A sum of squares for the Ising model in a tilted field on an infinite chain with third-neighbour bonds

Each site has a spin ½ with Pauli matrices X, Y, Z, and a string is a product of these. H is the sum of h over all shifts of the site numbers. Enclose the ground-state energy per site, e₀, for
  (a) h = −2Z₁Z₂ − 2Z₁Z₄ − X₁ − Z₁
  (b) h = −Z₁Z₂ − 3Z₁Z₄ − X₁ − Z₁
  (c) h = −4Z₁Z₂ − 3Z₁Z₄ − X₁ − 2Z₁

Bounds are rounded outwards (lower ones down, upper ones up). Unless stated otherwise, percentages come from the rounded numbers as printed.

(a) Giving each term its own lowest eigenvalue, e₀ ≥ −6. The aim is to write the energy as a constant plus squares A†A, whose means cannot be negative. H is unchanged by shifts. Average the ground state over them, and write ≃ between operators that then have equal means. In A†A, two strings with real coefficients leave a cross term only if they commute, and a relative factor i reverses that. Take
  A₁ = 6 − 3Z₁Z₂ − X₁ − 3Z₁
    A₁² = 55 − 36Z₁Z₂ − 12X₁ − 36Z₁ + 18Z₂ ≃ 55 − 36Z₁Z₂ − 12X₁ − 18Z₁
  A₂ = 6Z₁ − 6Z₄ − iY₁
    A₂†A₂ = 73 − 72Z₁Z₄ − 12X₁
Let W = 2A₁² + A₂†A₂, and compare it with the energy term by term:
operator | coefficient in W | in 36h
Z₁Z₂ | 2·(−36) = −72 | −72
Z₁Z₄ | −72 | −72
X₁ | 2·(−12) − 12 = −36 | −36
Z₁ | 2·(−18) = −36 | −36
1 | 2·55 + 73 = 183 | 0
So 36h ≃ W − 183. As ⟨W⟩ ≥ 0, e₀ ≥ −61/12 ≥ −5.0834.

For an upper bound, take the state with Z₁ = Z₂ = 1, repeated every two sites. Only products of the fixed strings have nonzero means, so ⟨Z₁Z₂⟩ = ⟨Z₁Z₄⟩ = ⟨Z₂Z₃⟩ = ⟨Z₂Z₅⟩ = 1, ⟨X₁⟩ = ⟨X₂⟩ = 0. The terms of h and of its shift by 1 give e₀ ≤ [−2 − 2 − 1 − 2 − 2 − 1]/2 = −5.

Hence −5.0834 ≤ e₀ ≤ −5, a gap of 1.7% of the trial energy's depth below the spectrum's mean (at 0). A ring of 12 sites gives −5.056 (uncertified). Of the unrounded lower bound's slack in that ring, in shares rounded to add up, the squares in turn hold 44%, 56%.

(b) Term by term, e₀ ≥ −6. Average as before. Take
  A₁ = 6Z₁Z₂ − 2Z₁ − iZ₁Y₂ − Z₁Z₃ − 3Z₁Z₅
    A₁†A₁ = 51 − 24Z₂ − 12X₂ − 12Z₂Z₃ − 36Z₂Z₅ + 4Z₃ + 12Z₅ + 6Z₃Z₅ ≃ 51 − 8Z₁ − 12X₁ − 12Z₁Z₂ − 36Z₁Z₄ + 6Z₁Z₃
Let W = A₁†A₁:
operator | in W | in 12h
Z₁Z₂ | −12 | −12
Z₁Z₄ | −36 | −36
X₁ | −12 | −12
Z₁ | −8 | −12
Z₁Z₃ | 6 | 0
1 | 51 | 0
So 12h ≃ W − 51 − 4Z₁ − 6Z₁Z₃. As ⟨W⟩ ≥ 0 and no string's mean exceeds 1 in size, e₀ ≥ (−51 − 4 − 6)/12 = −61/12 ≥ −5.0834.

For an upper bound, take the state with Z₁ = Z₂ = 1, repeated every two sites. Then ⟨Z₁Z₂⟩ = ⟨Z₁Z₄⟩ = ⟨Z₂Z₃⟩ = ⟨Z₂Z₅⟩ = 1, ⟨X₁⟩ = ⟨X₂⟩ = 0. The terms of h and of its shift by 1 give e₀ ≤ [−1 − 3 − 1 − 1 − 3 − 1]/2 = −5.

Hence −5.0834 ≤ e₀ ≤ −5, a gap of 1.7% of the trial energy's depth below the spectrum's mean (at 0). A ring of 12 sites gives −5.056.

(c) Term by term, e₀ ≥ −10. Average as before. Take
  A₁ = 6 − 2Z₁Z₄ − 4Z₃Z₄ − X₄
    A₁² = 57 − 24Z₁Z₄ − 48Z₃Z₄ − 12X₄ + 16Z₁Z₃ ≃ 57 − 24Z₁Z₄ − 48Z₁Z₂ − 12X₁ + 16Z₁Z₃
Let W = A₁²:
operator | in W | in 12h
Z₁Z₂ | −48 | −48
Z₁Z₄ | −24 | −36
X₁ | −12 | −12
Z₁ | 0 | −24
Z₁Z₃ | 16 | 0
1 | 57 | 0
So 12h ≃ W − 57 − 12Z₁Z₄ − 24Z₁ − 16Z₁Z₃. Thus e₀ ≥ (−57 − 12 − 24 − 16)/12 = −109/12 ≥ −9.0834.

For an upper bound, take the state with Z₁ = Z₂ = 1, repeated every two sites. Then ⟨Z₁Z₂⟩ = ⟨Z₁Z₄⟩ = ⟨Z₂Z₃⟩ = ⟨Z₂Z₅⟩ = 1, ⟨X₁⟩ = ⟨X₂⟩ = 0. The terms of h and of its shift by 1 give e₀ ≤ [−4 − 3 − 2 − 4 − 3 − 2]/2 = −9.

Hence −9.0834 ≤ e₀ ≤ −9, a gap of 0.93% of the trial energy's depth below the spectrum's mean (at 0). A ring of 12 sites gives −9.031.